The best order of 4 unequal line charges in a linear harmonic trap

4 classical particles move on the x axis: 1 of kind A (charge q = 1, trap energy 0.5x²), 1 of kind B (charge q = 2, trap energy x²), 1 of kind C (charge q = 3, trap energy 1.5x²) and 1 of kind D (charge q = 6, trap energy 3x²). A pair at distance r adds −qq′ ln r. Find the order in the ground state, and enclose its energy E₀.

Bounds, including the cost of other orders, are rounded outwards (lower ones down, upper ones up), and the closest rival's energy down and its slack up. Percentages come from the printed bounds.

Clusters first. Write each trap energy as kx²/2. The k total 12, so Lagrange's identity bounds the trap energy below by Σ_pairs kk′r²/24, and each pair can be minimized alone.
pair | number | energy | best r | minimum
AB | 1 | (1/12)r² − 2 ln r | 3.464 | −1.4849
AC | 1 | (1/8)r² − 3 ln r | 3.464 | −2.2274
AD | 1 | (1/4)r² − 6 ln r | 3.464 | −4.4547
BC | 1 | (1/4)r² − 6 ln r | 3.464 | −4.4547
BD | 1 | (1/2)r² − 12 ln r | 3.464 | −8.9094
CD | 1 | (3/4)r² − 18 ln r | 3.464 | −13.3642
So E₀ ≥ −34.90. The sum of a triple's three such pair energies has the minimum (certified as below) ACB −7.199 (×1), ADB −13.644 (×1), ADC −18.372 (×1), BDC −23.630 (×1). Each pair lies in 2 triples, and dividing the total by 2 gives E₀ ≥ −31.43.

In a fixed order each pair energy is convex in x′ − x, so it lies above its tangent at trial positions, a constant force qq′/r. The particles then decouple. With G the net force on one from the others, minimizing kx²/2 − Gx gives E ≥ E_trial − Σ (kx − G)²/(2k) for that whole order. Take ACDB at −3.6, −2, 0.6, 3.1. For each later particle, a row gives the distance, the pair energy and the force on that particle.
A₁ | 1.6, −1.41, 1.875 | 4.2, −8.611, 1.4286 | 6.7, −3.804, 0.2985
C₂ | 2.6, −17.199, 6.9231 | 5.1, −9.775, 1.1765
D₃ | 2.5, −10.995, 4.8
particle | G | kx | slack
A₁ | −3.6021 | −3.6 | 2.21×10⁻⁶
C₂ | −6.2246 | −6 | 0.00841
D₃ | 3.5517 | 3.6 | 0.000194
B₄ | 6.275 | 6.2 | 0.00141
The rows' pair energies sum to −13.825 − 26.974 − 10.995, and the trap adds 23.170. The minimum for ACDB is therefore in [−28.635, −28.624].

trial for ACDB | lower | upper | gap/(Σ_pairs qq′)
equal spacing 2.2 from −3.8, matched to the equilibrium | −30.4 | −27.5 | 6.2%
equilibrium rounded to 0.1 | −28.635 | −28.624 | 0.023%
equilibrium rounded to 0.01 | −28.63011 | −28.62999 | 0.00026%
equilibrium rounded to 0.001 | −28.63004780 | −28.63004698 | 1.7×10⁻⁶%
Here Σ_pairs qq′ = 47. Measured from the final upper bound, the cluster bounds leave 13% and 6.0%.

The closest rival, ABDC, taken at −3.65, −2.35, 0.02, 2.75, has the unbalanced forces 0.008, −0.001, −0.015, −0.011, so it can't go below its energy less its slack, −28.5737 − 0.0001 = −28.5738. Certifying all 12 orders (up to reflection) at their equilibria, in interval arithmetic, took 0.01 s.
rank | order | spacings | E, at least
1 | ACDB | 1.58, 2.63, 2.52 | −28.63004741
2 | ABDC | 1.30, 2.37, 2.73 | −28.5737
3 | BADC | 1.21, 2.00, 2.73 | −28.484
4 | ADCB | 2.32, 2.59, 1.79 | −28.451
5 | BDAC | 2.52, 1.97, 1.43 | −28.422
6 | ADBC | 2.31, 2.29, 1.72 | −28.290
7 | ABCD | 1.26, 1.66, 2.59 | −27.911
8 | ACBD | 1.55, 1.64, 2.29 | −27.854
9 | BACD | 1.16, 1.32, 2.58 | −27.798
10 | BCAD | 1.76, 1.32, 1.96 | −27.790
11 | CBAD | 1.68, 1.06, 1.94 | −27.59
12 | CABD | 1.36, 1.05, 2.27 | −27.59
The first equilibrium's energy is at most −28.63004740. So −28.63004741 ≤ E₀ ≤ −28.63004740, and the ground state is ACDB. Any inequivalent order costs at least 0.056 more, about 0.12% of Σ_pairs qq′.